Is the CCSD density matrix that of any state? Chlorine monofluoride (ClF) at 2.4 Å, (10e, 10o)

The bond is stretched from 1.64 to 2.4 Å. H is the Coulomb Hamiltonian of 10 electrons in the 10 natural orbitals of a ¹A₁ CASSCF/cc-pVTZ solution, with 8 inner orbitals (6 a₁, 1 b₁, 1 b₂) kept full. This finite model is defined by its integrals in double precision, and its lower bounds say nothing about the continuum.

Orbitals (C2v labels; main atomic weights; outer means beyond the valence shells):
1 (b₁), 2 (b₂): Cl 3pπ
3 (b₁), 4 (b₂): F 2pπ
5 (a₁): σ; F 2p 55%, Cl 3p 45%
6 (a₁): σ*; Cl 3p 54%, F 2p 44%
7 (b₁), 8 (b₂): outer F pπ
9 (a₁), 10 (a₂): outer F dδ

The determinant Φ with occupations |2222200000⟩ lies at −558.7435 hartree. E is H's lowest singlet eigenvalue, in millihartree (mEh) from there, and −E will be called the correlation energy. Which positivity conditions do the CCSD moments break, and does that take the CCSD energy below E?

Energy bounds are rounded outwards (lower ones down, upper ones up), and the Hartree–Fock, MP2, CCSD and CCSD(T) energies towards E. The bounds' gaps, and the percentages that follow, come from the printed numbers.

⟨H⟩ is linear in the one- and two-electron density matrices (the moments), so its minimum under conditions that every state obeys is a lower bound, here certified in interval arithmetic. The minimizing moments are called the optimum. With annihilators a, occupations n = a†a and their total N, ⟨B†B⟩ ≥ 0 for any linear combination B of monomials aa (D), a†a† (Q) or a†a (G). For aaa (T1) or a†aa (T2), the three-electron terms cancel in ⟨B†B + BB†⟩ ≥ 0. The moments are spin-invariant, and obey the sum rules ⟨X(N − 10)⟩ = ⟨XS_z⟩ = 0 for X = 1 or a†a.

Full CI (4,956 ¹A₁ functions) gives a state Ψ with the leading weights |2222200000⟩ 0.765, |2222020000⟩ 0.218, |2211201100⟩ 0.0034, |2202202000⟩ 0.0018, |2220200200⟩ 0.0018, |2211021100⟩ 0.0013. Ψ proves E ≤ −214.371 and is numerically exact, so a lower bound's gap to that is its own slack. MP2, CCSD (iterated from the CISD amplitudes) and CCSD(T) are floating-point values for the same H, on the restricted Hartree–Fock solution that Φ relaxes to. Its HOMO–LUMO gap is 0.39 hartree. In mEh from Φ, it lies at −2.000, MP2 at −181.123, CCSD at −213.216 and CCSD(T) at −213.357.

The CCSD moments are symmetrized matrix elements between its left (Λ) and right states. They obey the sum rules and give its energy, but since the two states differ, squares need not be positive. Like the optima, they are uncertified. In this selection, n with no arrow counts both spins, and S is an orbital's spin.
rounded mean of | Ψ | CCSD | DQG+T1+T2 | DQG
n₁, n₂ | 1.999 | 1.999 | 1.999 | 1.994
n₃, n₄ | 1.985 | 1.986 | 1.985 | 1.979
n₅ | 1.555 | 1.554 | 1.555 | 1.568
n₆ | 0.448 | 0.448 | 0.448 | 0.454
n₇, n₈ | 0.011 | 0.011 | 0.011 | 0.013
n₉, n₁₀ | 0.003 | 0.003 | 0.003 | 0.003
a†₆↑a†₆↓a₅↓a₅↑ | −0.414 | −0.415 | −0.414 | −0.405
a†₇↑a†₇↓a₃↓a₃↑ | −0.050 | −0.049 | −0.050 | −0.055
a†₉↑a†₉↓a₃↓a₃↑ | −0.019 | −0.019 | −0.019 | −0.025
S₃·S₇ | −0.004 | −0.004 | −0.004 | −0.004

An eigenvalue is the least value of a condition's mean square over B with coefficients of norm 1. For the CCSD moments:
condition | eigenvalue | its operator B
D | −0.00012 | 0.59 a₇↓a₇↑ + 0.59 a₈↓a₈↑ + 0.33 a₉↓a₉↑ + 0.33 a₁₀↓a₁₀↑ − 0.26 a₆↓a₆↑ + …
Q | −0.00015 | 0.73 a†₅↑a†₅↓ − 0.39 a†₃↑a†₃↓ − 0.39 a†₄↑a†₄↓ + 0.37 a†₆↑a†₆↓ + …
G | −0.00077 | 0.41 a†₃↑a₇↑ + 0.41 a†₃↓a₇↓ − 0.41 a†₄↑a₈↑ − 0.41 a†₄↓a₈↓ − 0.36 a†₅↑a₆↑ + …
T1 | −0.00004 | 0.50 a₇↓a₆↑a₁↑ − 0.50 a₈↓a₆↑a₂↑ − 0.48 a₇↑a₆↓a₁↑ + 0.48 a₈↑a₆↓a₂↑ + 0.15 a₆↓a₆↑a₅↑ + …
T2 | −0.0013 | 0.55 a†₅↓a₆↓a₆↑ − 0.48 n₆↓a₅↑ − 0.45 n₆↑a₅↑ + 0.40 n₅↓a₅↑ + …

CCSD violates D, for example on orbitals 3 [F 2pπ], 5 [σ], 6 [σ*] and 7 [outer F pπ]. Take B₁ = a₅↓a₃↑, B₂ = a₅↑a₃↓ and B₃ = a₇↓a₆↑.
rounded mean of | Ψ | CCSD
B₁†B₁ = n₃↑n₅↓ | 0.772172 | 0.770508
B₂†B₂ = n₃↓n₅↑ | 0.772172 | 0.770508
B₃†B₃ = n₆↑n₇↓ | 0.001769 | 0.000403
B₁†B₂ = a†₃↑a†₅↓a₅↑a₃↓ | −0.000285 | −0.000281
B₁†B₃ = a†₃↑a†₅↓a₇↓a₆↑ | −0.006493 | −0.006647
B₂†B₃ = a†₃↓a†₅↑a₇↓a₆↑ | 0.018569 | 0.016923
For B = B₁ − 2B₂ + 85B₃, the last column gives ⟨B†B⟩ = 0.770508 + 4×0.770508 + 7225×0.000403 + 4×0.000281 − 170×0.006647 − 340×0.016923 = −0.118471, against 9.225755 in Ψ.

CCSD violates Q, for example on orbitals 5 [σ] and 6 [σ*]. Take B₁ = a†₆↑a†₆↓ and B₂ = a†₅↑a†₅↓.
rounded mean of | Ψ | CCSD
B₁†B₁ = (1−n₆↑)(1−n₆↓) = 1 − n₆↑ − n₆↓ + n₆↑n₆↓ | 0.77465 | 0.77481
B₂†B₂ = (1−n₅↑)(1−n₅↓) = 1 − n₅↑ − n₅↓ + n₅↑n₅↓ | 0.22129 | 0.22173
B₁†B₂ = a₆↓a₆↑a†₅↑a†₅↓ = a†₅↑a†₅↓a₆↓a₆↑ | −0.41399 | −0.41456
In the last column the cross term's size exceeds the Cauchy–Schwarz limit √(0.77481×0.22173) = 0.41449. For B = 7B₁ + 13B₂, ⟨B†B⟩ = 49×0.77481 + 169×0.22173 − 182×0.41456 = −0.01186, against 0.00968 in Ψ.

CCSD violates G, for example on orbitals 3 [F 2pπ], 5 [σ], 6 [σ*] and 7 [outer F pπ]. Take B₁ = a†₆↑a₃↓ and B₂ = a†₅↑a₇↓.
rounded mean of | Ψ | CCSD
B₁†B₁ = n₃↓(1−n₆↑) = n₃↓ − n₃↓n₆↑ | 0.770928 | 0.769487
B₂†B₂ = (1−n₅↑)n₇↓ = n₇↓ − n₅↑n₇↓ | 0.001708 | 0.000350
B₁†B₂ = a†₃↓a₆↑a†₅↑a₇↓ = a†₃↓a†₅↑a₇↓a₆↑ | 0.018569 | 0.016923
In the last column the cross term's size exceeds the Cauchy–Schwarz limit √(0.769487×0.000350) = 0.016411. For B = B₁ − 40B₂, ⟨B†B⟩ = 0.769487 + 1600×0.000350 − 80×0.016923 = −0.024353, against 2.018208 in Ψ.

CCSD violates T1, for example on orbitals 1 [Cl 3pπ], 3 [F 2pπ], 5 [σ], 6 [σ*] and 7 [outer F pπ]. Take B₁ = a₅↑a₃↓a₁↑, B₂ = a₅↓a₃↑a₁↑ and B₃ = a₇↑a₆↓a₁↑ (braces are anticommutators).
rounded mean of | Ψ | CCSD
{B₁†, B₁} = n₁↑n₃↓n₅↑ + (1−n₁↑)(1−n₃↓)(1−n₅↑) = 1 − n₁↑ − n₃↓ − n₅↑ + n₁↑n₃↓ + n₁↑n₅↑ + n₃↓n₅↑ | 0.771912 | 0.770314
{B₂†, B₂} = n₁↑n₃↑n₅↓ + (1−n₁↑)(1−n₃↑)(1−n₅↓) | 0.771753 | 0.770170
{B₃†, B₃} = n₁↑n₆↓n₇↑ + (1−n₁↑)(1−n₆↓)(1−n₇↑) | 0.001768 | 0.000411
{B₁†, B₂} = [n₁↑ + (1−n₁↑)]a†₃↓a†₅↑a₅↓a₃↑ = a†₃↓a†₅↑a₅↓a₃↑ | −0.000285 | −0.000281
{B₁†, B₃} = [n₁↑ + (1−n₁↑)]a†₃↓a†₅↑a₇↑a₆↓ = a†₃↓a†₅↑a₇↑a₆↓ | −0.006493 | −0.006647
{B₂†, B₃} = [n₁↑ + (1−n₁↑)]a†₃↑a†₅↓a₇↑a₆↓ = a†₃↑a†₅↓a₇↑a₆↓ | 0.018569 | 0.016923
For B = B₁ − 2B₂ + 88B₃, the last column gives ⟨B†B + BB†⟩ = 0.770314 + 4×0.770170 + 7744×0.000411 + 4×0.000281 − 176×0.006647 − 352×0.016923 = −0.091866, against 9.872400 in Ψ.

CCSD violates T2, for example on orbitals 1 [Cl 3pπ], 3 [F 2pπ], 5 [σ], 6 [σ*] and 7 [outer F pπ]. Take B₁ = a†₇↓a₃↑a₁↑, B₂ = a†₆↓a₅↑a₁↑, B₃ = a†₅↓a₆↑a₁↑ and B₄ = a†₃↓a₇↑a₁↑.
rounded mean of | Ψ | CCSD
{B₁†, B₁} = n₁↑n₃↑(1−n₇↓) + (1−n₁↑)(1−n₃↑)n₇↓ = n₇↓ + n₁↑n₃↑ − n₁↑n₇↓ − n₃↑n₇↓ | 0.989286 | 0.989813
{B₂†, B₂} = n₁↑n₅↑(1−n₆↓) + (1−n₁↑)(1−n₅↑)n₆↓ | 0.774729 | 0.774886
{B₃†, B₃} = n₁↑(1−n₅↓)n₆↑ + (1−n₁↑)n₅↓(1−n₆↑) | 0.221405 | 0.221866
{B₄†, B₄} = n₁↑(1−n₃↓)n₇↑ + (1−n₁↑)n₃↓(1−n₇↑) | 0.002893 | 0.002734
{B₁†, B₂} = −[n₁↑ + (1−n₁↑)]a†₃↑a†₆↓a₇↓a₅↑ = −a†₃↑a†₆↓a₇↓a₅↑ | 0.003712 | 0.003942
{B₁†, B₃} = −[n₁↑ + (1−n₁↑)]a†₃↑a†₅↓a₇↓a₆↑ = −a†₃↑a†₅↓a₇↓a₆↑ | 0.006493 | 0.006647
{B₁†, B₄} = −[n₁↑ + (1−n₁↑)]a†₃↑a†₃↓a₇↓a₇↑ = −a†₃↑a†₃↓a₇↓a₇↑ | 0.049848 | 0.049406
{B₂†, B₃} = −[n₁↑ + (1−n₁↑)]a†₅↑a†₅↓a₆↓a₆↑ = −a†₅↑a†₅↓a₆↓a₆↑ | 0.413989 | 0.414559
{B₂†, B₄} = −[n₁↑ + (1−n₁↑)]a†₃↓a†₅↑a₇↑a₆↓ = −a†₃↓a†₅↑a₇↑a₆↓ | 0.006493 | 0.006647
{B₃†, B₄} = −[n₁↑ + (1−n₁↑)]a†₃↓a†₆↑a₇↑a₅↓ = −a†₃↓a†₆↑a₇↑a₅↓ | 0.003712 | 0.003942
For B = B₁ − 17B₂ + 32B₃ − 21B₄, the last column gives ⟨B†B + BB†⟩ = 0.989813 + 289×0.774886 + 1024×0.221866 + 441×0.002734 − 34×0.003942 + 64×0.006647 − 42×0.049406 − 1088×0.414559 + 714×0.006647 − 1344×0.003942 = −0.047609, against 0.303270 in Ψ.

The lower bounds L are:
conditions | L | gap over −E | seconds
DQ | −769.429 | 259% | 0.2
DQG | −221.247 | 3.2% | 0.4
DQG+T1 | −219.537 | 2.4% | 1
DQG+T1+T2 | −214.520 | 0.070% | 9.3
Each comes with an identity ⟨H⟩ − L = a sum of squares, which holds for any moments that obey the sum rules. Split by condition, the certificates found give, in mEh:
certificate | moments | D | Q | G | T1 | T2 | rounding | ⟨H⟩ − L
DQ | Ψ | 257.498 | 297.559 | – | – | – | 0.001 | 555.058
DQ | CCSD | 257.256 | 298.957 | – | – | – | 0.000 | 556.213
DQG | Ψ | 1.848 | 1.099 | 3.928 | – | – | 0.001 | 6.876
DQG | CCSD | 1.893 | 1.020 | 5.119 | – | – | −0.001 | 8.031
DQG+T1 | Ψ | 1.450 | 0.215 | 2.114 | 1.386 | – | 0.001 | 5.166
DQG+T1 | CCSD | 1.419 | 0.265 | 3.292 | 1.345 | – | 0.000 | 6.321
DQG+T1+T2 | Ψ | 0.000 | 0.003 | 0.048 | 0.002 | 0.096 | 0.000 | 0.149
DQG+T1+T2 | CCSD | 0.000 | 0.012 | 0.341 | 0.003 | 0.948 | 0.000 | 1.304

CCSD is at least 1.155 mEh above E (about 0.54% of −E), although no state has its moments. CCSD(T) is at least 1.014 mEh above E (about 0.47% of −E). MP2 is at least 33.248 mEh above E (about 16% of −E).